24 strictly correlated electrons in a power-law dot

In the continuous plane, 24 electrons have a density ρ ∝ (1 + r²/4)⁻⁵. Pairs at distance d repel with w = exp(−d/2)/d. V is the least mean repulsion of any plan, a joint distribution of the 24 positions with density ρ.

Bounds on V are rounded outwards (lower ones down, upper ones up), and percentages come from the printed numbers unless stated otherwise.

A first bound uses only ∫r²ρ = 24·(4/3) = 32. As Σ_{i<j} d² = 24Σ|r_i|² − |Σr_i|², the mean d² of the 276 pairs is at most (2/23)·32 ≈ 2.78, and since w is falling and convex in d², V is at least 276 times w at that d²: V ≥ 71.

Upper bounds. The mean number N(r) within r is 1, 2, … at r = 0.207, 0.297, 0.368, 0.432, 0.490, 0.546, 0.600, 0.653, 0.706, 0.760, 0.814, 0.870, 0.928, 0.989, 1.05, 1.12, 1.20, 1.29, 1.39, 1.50, 1.65, 1.86, 2.20. Cut ρ into 2400 thin annuli of equal weight, deal them into 100 equally likely configurations, optimize each one's angles and rotate it at random. Placing electrons at N(r) = t, 1 + t, 2 + t, … for 0 < t < 1 gives V ≤ 155.175, the zigzag t, 2 − t, 2 + t, 4 − t, 4 + t, … gives 154.978, and annealing the deal gives 154.706 (40 s).

Lower bounds. Suppose w ≥ g = u(r) + u(r′) + Σ_{l≤L} K_l(r, r′) cos lθ at all radii and mutual angles θ, where each kernel K_l is positive semidefinite. Summed over all pairs and self-pairs, its term is a sum of squared multipole moments, which average at least those of ρ (zero for l > 0). So V ≥ 23∫ρu + ½∬ρρK₀ − ½Σ∫ρK_l(r, r). A semidefinite program finds g in 22 radial splines, and interval arithmetic checks it everywhere, lowering it slightly where needed. Gaps to the best plan are relative to its repulsion:
L | unknowns | V ≥ | gap | time | g at r = r′ = 0.87
0 | 253 | 81.576 | 47% | 5 s | 0.241
1 | 506 | 122.142 | 21% | 12 s | 0.437 + 0.307 cos θ
2 | 759 | 139.738 | 9.7% | 12 s | 0.569 + 0.503 cos θ + 0.174 cos 2θ
3 | 1012 | 147.874 | 4.4% | 16 s | 0.663 + 0.650 cos θ + 0.293 cos 2θ + 0.107 cos 3θ
4 | 1265 | 151.634 | 2.0% | 21 s | 0.729 + 0.752 cos θ + 0.377 cos 2θ + 0.174 cos 3θ + 0.061 cos 4θ
6 | 1771 | 154.159 | 0.35% | 41 s | 0.811 + 0.888 cos θ + 0.491 cos 2θ + 0.268 cos 3θ + 0.136 cos 4θ + 0.060 cos 5θ + 0.019 cos 6θ
8 | 2277 | 154.488 | 0.14% | 61 s | 0.843 + 0.945 cos θ + 0.540 cos 2θ + 0.310 cos 3θ + 0.171 cos 4θ + 0.088 cos 5θ + 0.040 cos 6θ + 0.015 cos 7θ + 0.004 cos 8θ
12 | 3289 | 154.496 | 0.14% | 95 s | 0.844 + 0.946 cos θ + 0.541 cos 2θ + 0.311 cos 3θ + 0.172 cos 4θ + 0.089 cos 5θ + 0.040 cos 6θ + 0.015 cos 7θ + 0.004 cos 8θ
Terms of g under 0.0005 in size are left out.

So 154.496 ≤ V ≤ 154.706. What follows is uncertified. In the best plan, multipole fluctuations account for 4% of the unrounded gap (l = 1), 3% (l = 2), 4% (l = 3), 3% (l = 4), 5% (l = 5) and 2% (l = 6). The rest is any other l, w − g on the plan's pairs, and discretization.

The bound's derivative approximates the Kantorovich potential v = δV/δρ; a trap −v would balance the repulsion. The last three columns are averages over the best plan, for an electron at r and for the count within r:
r | N(r) | ρ | v − v(3) | outward force | distance to nearest neighbour | count's variance
0.092 | 0.20 | 7.6 | 21.8 | 3.2 | 0.38 | 0.2
0.16 | 0.60 | 7.4 | 21.5 | 5.2 | 0.39 | 0.2
0.38 | 3.17 | 6.4 | 19.6 | 11 | 0.39 | 0.2
0.53 | 5.71 | 5.4 | 17.7 | 14 | 0.41 | 0.3
0.66 | 8.13 | 4.6 | 15.9 | 14 | 0.43 | 0.5
0.8 | 10.75 | 3.6 | 13.9 | 15 | 0.47 | 0.3
0.94 | 13.20 | 2.8 | 11.9 | 14 | 0.52 | 0.7
1.1 | 15.66 | 2.0 | 9.81 | 12 | 0.58 | 0.3
1.3 | 18.14 | 1.3 | 7.58 | 10 | 0.66 | 0.5
1.6 | 20.68 | 0.64 | 5.01 | 7.2 | 0.82 | 0.3
2.5 | 23.44 | 0.069 | 1.02 | 2.6 | 1.5 | 0.2
3 | 23.78 | 0.021 | 0 | 1.6 | 1.8 | 0.2

How closely the rounded series for g follow w at r = r′ = 0.87:
θ | w | L = 1 | L = 2 | L = 4 | L = 12
15° | 3.930 | 0.734 | 1.206 | 1.935 | 2.549
30° | 1.773 | 0.703 | 1.092 | 1.538 | 1.716
45° | 1.077 | 0.654 | 0.925 | 1.077 | 1.073
60° | 0.744 | 0.591 | 0.734 | 0.712 | 0.740
75° | 0.556 | 0.516 | 0.548 | 0.505 | 0.556
90° | 0.439 | 0.437 | 0.395 | 0.413 | 0.439
105° | 0.363 | 0.358 | 0.288 | 0.361 | 0.363
120° | 0.312 | 0.284 | 0.231 | 0.308 | 0.312
150° | 0.257 | 0.171 | 0.220 | 0.236 | 0.257
180° | 0.241 | 0.130 | 0.240 | 0.241 | 0.240

Each program's dual is a relaxed pair distribution. In any plan 24 + 2⟨Σ_{i<j} cos lθ⟩ is a mean square, but these distributions need to keep it nonnegative only for l ≤ L:
l | L = 1 | L = 2 | L = 4 | L = 12 | plan
1 | 0.4 | 0.2 | 0.5 | 0.1 | 0.3
2 | −518 | 1.8 | 0.6 | 1.7 | 0.8
3 | 92 | −496 | 2.3 | 0.7 | 2.5
4 | 546 | 116 | 5 | 5 | 5
5 | −84 | 64 | −413 | 9 | 6
6 | −465 | 492 | 142 | 1.8 | 6